Casimir bounds for spins 1/2 and 2 on a polyhedron of 4 triangles, 3 quadrilaterals and 2 pentagons

Sites 1, 3, 7, 8 have spin s = 2; sites 2, 4, 5, 6, 9, 10 have spin s = 1/2. H = Σ J Sᵢ·Sⱼ over 17 bonds:
J = 4 on 1–2, 2–9, 3–4, 4–6, 5–6, 9–10
J = 3 on 2–10, 4–5
J = 1 on 1–4, 1–6, 2–3, 3–9, 5–8, 6–7, 7–10, 8–9
J = −1 on 7–8
Bound E₀, the lowest of its 40,000 energies, by splitting H into solvable pieces.

Bounds are rounded outwards (lower ones down, upper ones up). Gaps, the slack and its shares come from the printed numbers.

If H is a sum of pieces, E₀ is at least the sum of their lowest eigenvalues. S(A) sums the spins on the sites A, so S(A)² = Σ s(s+1) + 2Σ Sᵢ·Sⱼ. Two such spins of sizes a and b, coupled to c (written a ⊗ b → c), have S(A)·S(B) = [c(c+1) − a(a+1) − b(b+1)]/2. Images are under (1 3)(2 4)(5 10)(6 9)(7 8).

Minimizing each bond, E₀ ≥ −2×4×(1/2)×(2 + 1) − 8×(1/2)×(2 + 1) − 4×4×(1/2)×(1/2 + 1) − 2×3×(1/2)×(1/2 + 1) − 2×2 = −44.5. That would need S₂·S(1,3,9,10) = −2×1.5 − 2×0.75 = −4.5, below its minimum −3.

A star is a site with some of its neighbours. A linear program shares the couplings among stars:
  S₂·S(1,3,9) ≥ −(1/2)×(9/2 + 1) = −2.75; likewise S₄·S(1,3,6)
  3 S₂·S(1,9,10) ≥ −3×(1/2)×(3 + 1) = −6; likewise S₄·S(3,5,6)
  S₆·S(1,5,7) ≥ −(1/2)×(9/2 + 1) = −2.75; likewise S₉·S(3,8,10)
  S₅·S(6,8) ≥ −(1/2)×(5/2 + 1) = −1.75; likewise S₁₀·S(7,9)
  2 S₅·S₆ ≥ −2×(1/2)×(1/2 + 1) = −1.5; likewise S₉·S₁₀
  −S₇·S₈ ≥ −2×2 = −4
Pairs in several pieces get their full J: 3 + 1 = 4 on 1–2, 2–9; 2 + 2×1 = 4 on 5–6 (and pairs equivalent by symmetry). So E₀ ≥ −2×2.75 − 2×6 − 2×2.75 − 2×1.75 − 2×1.5 − 4 = −33.5. No weights do better: ⟨Sᵢ·Sⱼ⟩ = −1.5 on 1–2, 3–4; −1 on 1–4, 1–6, 2–3, 3–9, 5–8, 6–7, 7–10, 8–9; −0.25 on 2–9, 2–10, 4–5, 4–6; −0.75 on 5–6, 9–10; 4 on 7–8 obeys all such inequalities at this energy. But it makes S(2,9,10)² = 2.25 + 2×(−2×0.25 − 0.75) = −0.25, below its minimum 0.75.

Adding triangles:
  S₆·S(1,4,5,7) ≥ −(1/2)×(5 + 1) = −3; likewise S₉·S(2,3,8,10)
  S₂·S(1,3,9) ≥ −(1/2)×(9/2 + 1) = −2.75; likewise S₄·S(1,3,6)
  S₅·S(4,6,8) ≥ −(1/2)×(3 + 1) = −2; likewise S₁₀·S(2,7,9)
  S(2,9,10)² ≥ (1/2)×(3/2) = 0.75; likewise S(4,5,6)²
  3 S₁·S₂ ≥ −3×(1/2)×(2 + 1) = −4.5; likewise S₃·S₄
  −S₇·S₈ ≥ −2×2 = −4
Pairs in several pieces get their full J: 3 + 1 = 4 on 1–2; 2 + 2×1 = 4 on 2–9, 5–6; 2 + 1 = 3 on 2–10 (and pairs equivalent by symmetry). Subtract the squares' s(s+1) terms, 6×0.75 = 4.5. So E₀ ≥ −2×3 − 2×2.75 − 2×2 + 2×0.75 − 2×4.5 − 4 − 4.5 = −31.5. Bicliques such as S(1,3)·S(2,4) gain nothing.

Any state's mean energy bounds E₀ from above. A collinear state with 2, 4, 7, 8 down frustrates 1–6, 3–9, 5–6, 9–10 and gives −3×4 − 8×1 − 2×0.75 + 4×1 = −17.5. In a coupled state Sᵢ acts as gᵢS(A) (projection theorem), with g = 1 at first. Joining A to B adds the energy K times the product S(A)·S(B), where K = Σ J gᵢgⱼ over the bonds between them:
  Align S(7,8) to 4: g = 1/2, inner bonds −1×4 = −4.
  S₃ with S₄, 2 ⊗ 1/2 → 3/2: product (3.75 − 6 − 0.75)/2 = −1.5, K = 4, energy −6; g scales by (6 − 1.5)/3.75 = 6/5 and −1/5.
  S₁ with S₂, 2 ⊗ 1/2 → 3/2: product (3.75 − 6 − 0.75)/2 = −1.5, K = 4, energy −6; g scales by (6 − 1.5)/3.75 = 6/5 and −1/5.
  S(3,4) with S₁₀, 3/2 ⊗ 1/2 → 2: product (6 − 3.75 − 0.75)/2 = 0.75, K = 0, energy 0; g scales by (3.75 + 0.75)/6 = 3/4 and 1/4.
  S(1,2) with S₅, 3/2 ⊗ 1/2 → 2: product (6 − 3.75 − 0.75)/2 = 0.75, K = 0, energy 0; g scales by (3.75 + 0.75)/6 = 3/4 and 1/4.
  S(3,4,10) with S₉, 2 ⊗ 1/2 → 3/2: product (3.75 − 6 − 0.75)/2 = −1.5, K = 1×(9/10) + 4×(1/4) = 1.9, energy −2.85; g scales by (6 − 1.5)/3.75 = 6/5 and −1/5.
  S(3,4,9,10) with S(7,8), 3/2 ⊗ 4 → 5/2: product (8.75 − 3.75 − 20)/2 = −7.5, K = 1×(−1/5)×(1/2) + 1×(3/10)×(1/2) = 0.05, energy −0.375; g scales by (3.75 − 7.5)/8.75 = −3/7 and 10/7.
  S(1,2,5) with S₆, 2 ⊗ 1/2 → 3/2: product (3.75 − 6 − 0.75)/2 = −1.5, K = 1×(9/10) + 4×(1/4) = 1.9, energy −2.85; g scales by (6 − 1.5)/3.75 = 6/5 and −1/5.
  S(1,2,5,6) with S(3,4,7,8,9,10), 3/2 ⊗ 5/2 → 1: product (2 − 3.75 − 8.75)/2 = −5.25, K = 1109/4375, energy −1.3308.
So E₀ ≤ −4 − 2×6 − 2×2.85 − 0.375 − 1.3308 = −23.4058, with S = 1.

method | certified E₀ | relative gap to −24.7331
17 bonds | ≥ −44.500 | 80%
+ 68 stars | ≥ −33.500 | 35%
+ 4 triangles | ≥ −31.500 | 27%
+ 5 bicliques | ≥ −31.500 | 27%
+ mixtures of S(A)², S(B)², S(A)·S(B) (0.7 s) | ≥ −26.634 | 7.7%
SDP, ⟨O†O⟩ ≥ 0 for O linear in the spins (25 moments, <0.1 s) | ≥ −40.125 | 62%
SDP, O quadratic (431 moments, 0.2 s) | ≥ −25.157 | 1.7%
collinear | ≤ −17.500 | 29%
coupled | ≤ −23.405 | 5.4%
diagonalization (blocks ≤ 948, 0.7 s) | −24.7332 to −24.7331 | 0

Uncertified ⟨Sᵢ·Sⱼ⟩, averaged over images, in the ground state (coupled state in brackets): −1.46 (−1.50) on 1–2, −0.58 (−0.44) on 1–4, −0.97 (−1.35) on 1–6, −0.01 (0.08) on 2–9, −0.10 (−0.12) on 2–10, −0.51 (−0.38) on 5–6, −0.90 (−1.13) on 5–8, 0.19 (0.75) on 6–7, 3.82 (4.00) on 7–8. The last split's slack, −24.7331 + 31.5 = 6.7669, divides among its pieces by how far their means in that state (from unrounded correlations) exceed their minima:
piece | mean | minimum | share with images
S₆·S(1,4,5,7) | −1.29 | −3 | 51%
S₂·S(1,3,9) | −2.05 | −2.75 | 21%
S₅·S(4,6,8) | −1.51 | −2 | 14%
S(2,9,10)² | 1.02 | 0.75 | 8%
3 S₁·S₂ | −4.37 | −4.5 | 4%
−S₇·S₈ | −3.82 | −4 | 3%
Rounding makes the shares total 101%.

Diagonalization finds S = 1 for the ground state. It puts other total spins, led by 2, above −24.7237, so at least 0.0094 higher.